Ising model on the simple cubic lattice, with J₁, J₂, J₃ and h

The infinite simple cubic lattice consists of the integer points (x, y, z), with metric R² = x² + y² + z². Each site has a spin σ = ±1, and H = Σ J σᵢσⱼ − Σ h σᵢ, counting each pair once, with couplings labelled by symmetry class.

class | R² | example | pairs per site
1 | 1 | (0,0,0) to (1,0,0) | 3
2 | 2 | (0,0,0) to (1,1,0) | 6
3 | 3 | (0,0,0) to (1,1,1) | 4

Bound the ground-state energy per site, E₀, for (J₁, J₂, J₃, h) = (−5, 3, 1, 23), (6, 1, −1, 2), (−3, 3, −1, 13), (6, 1, 1, 36), (4, 3, 2, 21), (−5, 2, 1, 6), (3, 1, 1, 32), (10, 6, 1, 44) and (4, 1, 1, 30).

With spatial averages M = ⟨σ⟩ and C = ⟨σᵢσⱼ⟩, the energy per site is E = 3J₁C₁ + 6J₂C₂ + 4J₃C₃ − hM. An inequality that holds in every state of a small cluster can be averaged over all the cluster's symmetry images. That makes it a linear constraint on these moments in any configuration, periodic or not. Below, a, b, c, … are the values on a cluster's sites, in order, and brackets give the classes of their pairs. Each step adds a constraint that the last optimum violates, and minimizes E again. The steps were picked from a wider search, with the final certificate known.

For (−5, 3, 1, 23), E = −23M − 15C₁ + 18C₂ + 4C₃. Term by term, E ≥ −60 at the moments (M, C₁, C₂, C₃) = (1, 1, −1, −1).
On the pair a (0,0,0), b (1,1,0) [in class 2], L₁ = ⟨(1−a)(1−b)⟩ = 1 − 2M + C₂ ≥ 0. It was −2 at the last optimum; now linear programming gives E ≥ −37 at (0, 1, −1, −1).
On the right triangle a (0,0,0), b (1,0,0), c (0,1,0) [ab, ac in class 1; bc in 2], ⟨(b+c−a)²⟩ = 3 − 4C₁ + 2C₂ ≥ 1, as the sum is odd, so L₂ = 1 − 2C₁ + C₂ ≥ 0. It was −2; now E ≥ −24 at (1, 1, 1, −1).
On (0,0,0), (1,1,1) [in class 3], L₃ = ⟨(1−a)(1−b)⟩ = 1 − 2M + C₃ ≥ 0. It was −2; now E ≥ −22 at (0, 0, −1, −1).
On (1,0,0), (0,1,0), (0,0,1) [all pairs in class 2], (a+b+c)² ≥ 1 gives L₄ = 1 + 3C₂ ≥ 0. It was −2; now E ≥ −20 at (1/3, 1/3, −1/3, −1/3).
On the tetrahedron a (0,0,0), b (1,0,0), c (0,1,0), d (0,0,1) [ab, ac, ad in 1; bc, bd, cd in 2], ⟨(b+c+d−a−1)²⟩ = 5 − 4M − 6C₁ + 6C₂ ≥ 1, so L₅ = 2 − 2M − 3C₁ + 3C₂ ≥ 0. It was −2/3; now E ≥ −50/3 at (1/3, 1/9, −1/3, −1/3).
On the regular tetrahedron a (0,0,0), b (1,1,0), c (1,0,1), d (0,1,1) [all pairs in class 2], ⟨(a+b+c+d−1)²⟩ = 5 − 8M + 12C₂ ≥ 1, so L₆ = 1 − 2M + 3C₂ ≥ 0. It was −2/3; now E ≥ −33/2 at (1/2, 1/3, 0, 0).
The certificate is E + 33/2 = (9/4)L₁ + 4L₃ + 5L₅ + (1/4)L₆, in which no term is negative. From above, a search of periodic cells suggests σ = −1 only at (0,0,0), with periods (1,0,0), (0,2,0), (0,0,2) (4-site cell). Per cell 4 of 12, 12 of 24 and 8 of 16 pairs are antiparallel, which matches the optimum, so E₀ = −33/2.
Relative to the ordering energy (a uniformly random configuration’s energy minus this one’s), 33/2, the gap went 264%, 124%, 45%, 33%, 21%, 1.0%, 0, and dropping one constraint reopens it to 9.1% (L₁), 45% (L₃), 15% (L₅) or 1.0% (L₆). The simpler choice of σ = +1 everywhere has moments (1, 1, 1, 1), so the certificate's nonzero term is L₆ = 2, and it lies (1/4)·2 = 1/2 above the lower bound.

For (6, 1, −1, 2), E = −2M + 18C₁ + 6C₂ − 4C₃. With L₁ to L₆, E ≥ −24 at (0, −1, −1/3, 1).
On the sites of L₂, (a+b+c)² ≥ 1 gives L₇ = 1 + 2C₁ + C₂ ≥ 0. It was −4/3; now E ≥ −18 at (1, −1, 1, 1).
On (0,0,0), (1,0,0) [in class 1], L₈ = ⟨(1−a)(1−b)⟩ = 1 − 2M + C₁ ≥ 0. It was −2; now E ≥ −16 at (0, −1, 1, 1).
On (0,0,0), (1,1,0), (0,0,1) [ac in 1; ab in 2; bc in 3], (a−b+c)² ≥ 1 gives L₉ = 1 + C₁ − C₂ − C₃ ≥ 0. It was −2; now E ≥ −12 at (2/7, −3/7, −1/7, 5/7).
The certificate is E + 12 = L₆ + 7L₇ + 4L₉. Take σ = −1 only where y + z ≡ 0 mod 2 (2-site cell). Per cell 4 of 6, 8 of 12 and 0 of 8 pairs are antiparallel, and the moments are (0, −1/3, −1/3, 1), so E₀ = −12.
Relative to the ordering energy, 12, the gap went 100%, 50%, 33%, 0, and dropping one constraint reopens it to 5.6% (L₆), 78% (L₇) or 33% (L₉). The simpler choice of σ = +1 everywhere has moments (1, 1, 1, 1), so the certificate's nonzero terms are L₆ = 2 and L₇ = 4, and it lies 2 + 7·4 = 30 above the lower bound.

For (−3, 3, −1, 13), E = −13M − 9C₁ + 18C₂ − 4C₃. With L₁ to L₉, E ≥ −27/2 at (1/2, 1/3, 0, 1).
On the sites of L₉, (a+b−c)² ≥ 1 gives L₁₀ = 1 − C₁ + C₂ − C₃ ≥ 0. It was −1/3; now E ≥ −73/6 at (1/2, 1/3, 0, 2/3).
On a (0,0,0), b (0,1,0), c (1,1,0), d (0,0,1), e (1,0,1) [ab, ad, bc, de in 1; ac, ae, bd, ce in 2; be, cd in 3], ⟨(a−b+c−d+e)²⟩ = 5 − 8C₁ + 8C₂ − 4C₃ ≥ 1, so L₁₁ = 1 − 2C₁ + 2C₂ − C₃ ≥ 0. It was −1/3; now E ≥ −65/6 at (1/2, 1/3, 0, 1/3).
On a (0,0,0), b (1,0,0), c (0,1,0), d (0,0,1), e (1,1,1) [ab, ac, ad in 1; bc, bd, be, cd, ce, de in 2; ae in 3], ⟨(b+c+d+e−a−2)²⟩ = 9 − 12M − 6C₁ + 12C₂ − 2C₃ ≥ 1, so L₁₂ = 4 − 6M − 3C₁ + 6C₂ − C₃ ≥ 0. It was −1/3; now E ≥ −21/2 at (1/2, 0, 0, 1).
The certificate is E + 21/2 = (9/4)L₁ + (5/4)L₆ + 3L₁₁ + L₁₂. Take σ = −1 only at (0,0,0), with periods (1,1,1), (1,−1,1), (−1,1,1) (4-site cell). Per cell 6 of 12, 12 of 24 and 0 of 16 pairs are antiparallel, which matches the optimum, so E₀ = −21/2.
Relative to the ordering energy, 21/2, the gap went 29%, 16%, 3.2%, 0, and dropping one constraint reopens it to 7.9% (L₆), 7.1% (L₁₁) or 3.2% (L₁₂). Dropping just L₁ costs nothing. As C₃ = 1 − 6L₁ − 3L₁₁ + 2L₁₂, and C₃ ≤ 1 always, any configuration within ε of E₀ has 1 − (8/3)ε ≤ C₃ ≤ 1.

For (6, 1, 1, 36), E = −36M + 18C₁ + 6C₂ + 4C₃. With L₁ to L₁₂, E ≥ −144/7 at (2/7, −3/7, −1/7, −3/7).
On the rectangle a (0,0,0), b (1,1,0), c (0,0,1), d (1,1,1) [ac, bd in 1; ab, cd in 2; ad, bc in 3], ⟨(a+b+c+d−1)²⟩ = 5 − 8M + 4C₁ + 4C₂ + 4C₃ ≥ 1, so L₁₃ = 1 − 2M + C₁ + C₂ + C₃ ≥ 0. It was −4/7; now E ≥ −128/7 at (2/7, −3/7, −1/7, 1/7).
On a (0,0,0), b (1,0,0), c (0,1,0), d (1,1,0), e (0,0,1), f (1,0,1), g (0,1,1) [ab, ac, ae, bd, bf, cd, cg, ef, eg in 1; ad, af, ag, bc, be, ce, df, dg, fg in 2; bg, cf, de in 3], ⟨(a+b+c+d+e+f+g−2)²⟩ = 11 − 28M + 18C₁ + 18C₂ + 6C₃ ≥ 1, so L₁₄ = 5 − 14M + 9C₁ + 9C₂ + 3C₃ ≥ 0. It was −26/7; now E ≥ −17 at (1/4, −1/2, 1/2, −1/2).
The certificate is E + 17 = L₃ + 12L₈ + (3/2)L₁₃ + (1/2)L₁₄. Take σ = −1 only at (0,0,0), (1,1,0), (1,0,1), with periods (2,0,0), (0,2,0), (0,0,2) (8-site cell). Per cell 18 of 24, 12 of 48 and 24 of 32 pairs are antiparallel, which matches the optimum, so E₀ = −17.
Relative to the ordering energy, 17, the gap went 21%, 7.6%, 0, and dropping one constraint reopens it to 2.9% (L₃), 33% (L₈), 1.4% (L₁₃) or 7.6% (L₁₄). As C₂ = 1/2 + (1/2)L₃ − L₈ − (5/4)L₁₃ + (1/4)L₁₄, any configuration within ε of E₀ has 1/2 − (5/6)ε ≤ C₂ ≤ 1/2 + (1/2)ε.

For (4, 3, 2, 21), E = −21M + 12C₁ + 18C₂ + 8C₃. With L₁ to L₁₄, E ≥ −137/12 at (−1/4, −1/3, −1/3, −5/6).
On the octahedron a (0,0,0), b (0,1,0), c (1,1,0), d (0,0,1), e (1,0,1), f (1,1,1) [ab, ad, bc, cf, de, ef in 1; ac, ae, bd, bf, ce, df in 2; af, be, cd in 3], ⟨(a+b+c+d+e+f−1)²⟩ = 7 − 12M + 12C₁ + 12C₂ + 6C₃ ≥ 1, so L₁₅ = 1 − 2M + 2C₁ + 2C₂ + C₃ ≥ 0. It was −2/3; now E ≥ −41/4 at (1/4, 1/6, −1/6, −1/2).
The certificate is E + 41/4 = (35/16)L₃ + 2L₆ + (1/8)L₁₄ + (87/16)L₁₅. Take σ = −1 only at (0,0,0), (1,0,0), (0,0,1), with periods (2,0,0), (0,2,0), (0,0,2) (8-site cell). Per cell 10 of 24, 28 of 48 and 24 of 32 pairs are antiparallel, which matches the optimum, so E₀ = −41/4.
Relative to the ordering energy, 41/4, the gap went 11%, 0, and dropping one constraint reopens it to 4.9% (L₆), 2.4% (L₁₄) or 11% (L₁₅). Dropping just L₃ costs nothing. As C₂ = −1/6 − (1/8)L₃ + (1/3)L₆ − (1/12)L₁₄ + (3/8)L₁₅, any configuration within ε of E₀ has −1/6 − (2/3)ε ≤ C₂ ≤ −1/6 + (1/6)ε.

For (−5, 2, 1, 6), E = −6M − 15C₁ + 12C₂ + 4C₃. With L₁ to L₁₅, E ≥ −13 at (0, 1/3, −1/3, −1).
The certificate is E + 13 = (15/2)L₂ + (3/2)L₃ + (3/2)L₆ + (5/2)(1 + C₃). Take σ = −1 only where z ≡ 0 mod 2 (2-site cell). Per cell 2 of 6, 8 of 12 and 8 of 8 pairs are antiparallel, which matches the optimum, so E₀ = −13.
Relative to the ordering energy, 13, dropping one constraint reopens the gap to 23% (L₂). Dropping just L₃ or L₆ costs nothing. For general couplings the multipliers are −3J₁/2 on L₂, (h − J₁ − 4J₂)/2 on L₃, (J₁ + 4J₂)/2 on L₆ and (J₁ + 4J₂ + 8J₃ − h)/2 on (1 + C₃). Varying h alone, the proof holds for 3 ≤ h ≤ 11.

For (3, 1, 1, 32), E = −32M + 9C₁ + 6C₂ + 4C₃. With L₁ to L₁₅, E ≥ −109/7 at (4/7, 1/7, 1/7, 1/7).
On a (0,0,0), b (1,0,0), c (0,1,0), d (1,1,0), e (0,0,1) [ab, ac, ae, bd, cd in 1; ad, bc, be, ce in 2; de in 3], ⟨(a+b+c+d+e−2)²⟩ = 9 − 20M + 10C₁ + 8C₂ + 2C₃ ≥ 1, so L₁₆ = 4 − 10M + 5C₁ + 4C₂ + C₃ ≥ 0. It was −2/7; now E ≥ −77/5 at (3/5, 1/5, 1/5, 1/5).
On the cube a (0,0,0), b (1,0,0), c (0,1,0), d (1,1,0), e (0,0,1), f (1,0,1), g (0,1,1), k (1,1,1) [ab, ac, ae, bd, bf, cd, cg, dk, ef, eg, fk, gk in 1; ad, af, ag, bc, be, bk, ce, ck, df, dg, ek, fg in 2; ak, bg, cf, de in 3], ⟨(a+b+c+d+e+f+g+k−5)²⟩ = 33 − 80M + 24C₁ + 24C₂ + 8C₃ ≥ 1, so L₁₇ = 4 − 10M + 3C₁ + 3C₂ + C₃ ≥ 0. It was −3/5; now E ≥ −29/2 at (3/4, 1/2, 1/2, 1/2).
The certificate is E + 29/2 = (3/2)L₁ + (5/2)L₃ + (9/2)L₈ + (3/2)L₁₇. Take σ = −1 only at (0,0,0), with periods (2,0,0), (0,2,0), (0,0,2) (8-site cell). Per cell 6 of 24, 12 of 48 and 8 of 32 pairs are antiparallel, which matches the optimum, so E₀ = −29/2.
Relative to the ordering energy, 29/2, the gap went 7.4%, 6.2%, 0, and dropping one constraint reopens it to 0.69% (L₁), 23% (L₃), 6.2% (L₈) or 6.2% (L₁₇). For general couplings the multipliers are (3h − 18J₁ − 12J₂ − 24J₃)/4 on L₁, (8J₃ + h − 6J₁ − 12J₂)/4 on L₃, (3h − 6J₁ − 36J₂ − 24J₃)/4 on L₈ and (6J₁ + 12J₂ + 8J₃ − h)/4 on L₁₇. Varying h alone, the proof holds for 30 ≤ h ≤ 38. Below 30 the structure is beaten by σ = −1 only where 2x + 2y + z ≡ 0 mod 4 (4-site cell), with moments (1/2, 0, 1/3, 0). Above 38 it is beaten by σ = +1 everywhere, with moments (1, 1, 1, 1).

For (10, 6, 1, 44), E = −44M + 30C₁ + 36C₂ + 4C₃. With L₁ to L₁₇, E ≥ −160/7 at (1/7, −8/21, −5/21, 6/7).
On the square a (0,0,0), b (1,0,0), c (0,1,0), d (1,1,0) [ab, ac, bd, cd in 1; ad, bc in 2], ⟨(a+b+c+d−1)²⟩ = 5 − 8M + 8C₁ + 4C₂ ≥ 1, so L₁₈ = 1 − 2M + 2C₁ + C₂ ≥ 0. It was −2/7; now E ≥ −62/3 at (0, −1/3, −1/3, 1/3).
On the sites of L₁₇, ⟨(a+b+c+d+e+f+g+k−1)²⟩ = 9 − 16M + 24C₁ + 24C₂ + 8C₃ ≥ 1, so L₁₉ = 1 − 2M + 3C₁ + 3C₂ + C₃ ≥ 0. It was −2/3; now E ≥ −20 at (1/4, −1/6, −1/6, 1/2).
The certificate is E + 20 = 5L₆ + L₁₄ + 9L₁₈ + L₁₉. Take σ = −1 only at (0,0,0), (0,1,0), (1,0,1), with periods (2,0,0), (0,2,0), (0,0,2) (8-site cell). Per cell 14 of 24, 28 of 48 and 8 of 32 pairs are antiparallel, which matches the optimum, so E₀ = −20.
Relative to the ordering energy, 20, the gap went 14%, 3.3%, 0, and dropping one constraint reopens it to 8.3% (L₆), 3.3% (L₁₄), 11% (L₁₈) or 3.3% (L₁₉). For general couplings the multipliers are (4J₂ − J₁ − 4J₃)/2 on L₆, (8J₃ + h − 2J₁ − 4J₂)/8 on L₁₄, (3J₁ − 12J₃)/2 on L₁₈ and (6J₁ + 12J₂ + 8J₃ − 3h)/8 on L₁₉. Varying J₃ alone, the proof holds for 0 ≤ J₃ ≤ 5/2. Below 0 the structure is beaten by σ = −1 only at (0,0,0), with periods (1,1,1), (1,−1,1), (−1,1,1) (4-site cell), with moments (1/2, 0, 0, 1). Above 5/2 it is beaten by σ = −1 only at (0,0,0), (1,0,0), (0,0,1), with periods (2,0,0), (0,2,0), (0,0,2) (8-site cell), with moments (1/4, 1/6, −1/6, −1/2).

For (4, 1, 1, 30), E = −30M + 12C₁ + 6C₂ + 4C₃. With L₁ to L₁₉, E ≥ −107/8 at (7/16, −1/8, 7/24, −1/8).
On the sites of L₁₅, ⟨(a+b+c+d+e+f−3)²⟩ = 15 − 36M + 12C₁ + 12C₂ + 6C₃ ≥ 1, so L₂₀ = 7 − 18M + 6C₁ + 6C₂ + 3C₃ ≥ 0. It was −1/4; now E ≥ −66/5 at (2/5, −1/5, 1/3, −1/5).
On the sites of L₁₇, ⟨(a+b+c+d+e+f+g+k−3)²⟩ = 17 − 48M + 24C₁ + 24C₂ + 8C₃ ≥ 1, so L₂₁ = 2 − 6M + 3C₁ + 3C₂ + C₃ ≥ 0. It was −1/5; now E ≥ −13 at (1/2, 0, 1/3, 0).
The certificate is E + 13 = 2L₃ + 6L₈ + (1/2)L₁₇ + (3/2)L₂₁. Take σ = −1 only where 2x + 2y + z ≡ 0 mod 4 (4-site cell). Per cell 6 of 12, 8 of 24 and 8 of 16 pairs are antiparallel, which matches the optimum, so E₀ = −13.
Relative to the ordering energy, 13, the gap went 2.9%, 1.5%, 0, and dropping one constraint reopens it to 7.7% (L₃), 15% (L₈) or 1.5% (L₂₁). Dropping just L₁₇ costs nothing. The simpler choice of σ = −1 only where x + y + z ≡ 0 mod 2 (2-site cell, rock-salt order) has moments (0, −1, 1, −1), so the certificate's nonzero terms are L₁₇ = 3 and L₂₁ = 1, and it lies (1/2)·3 + (3/2)·1 = 3 above the lower bound.

The searches whose results were kept took 1 s.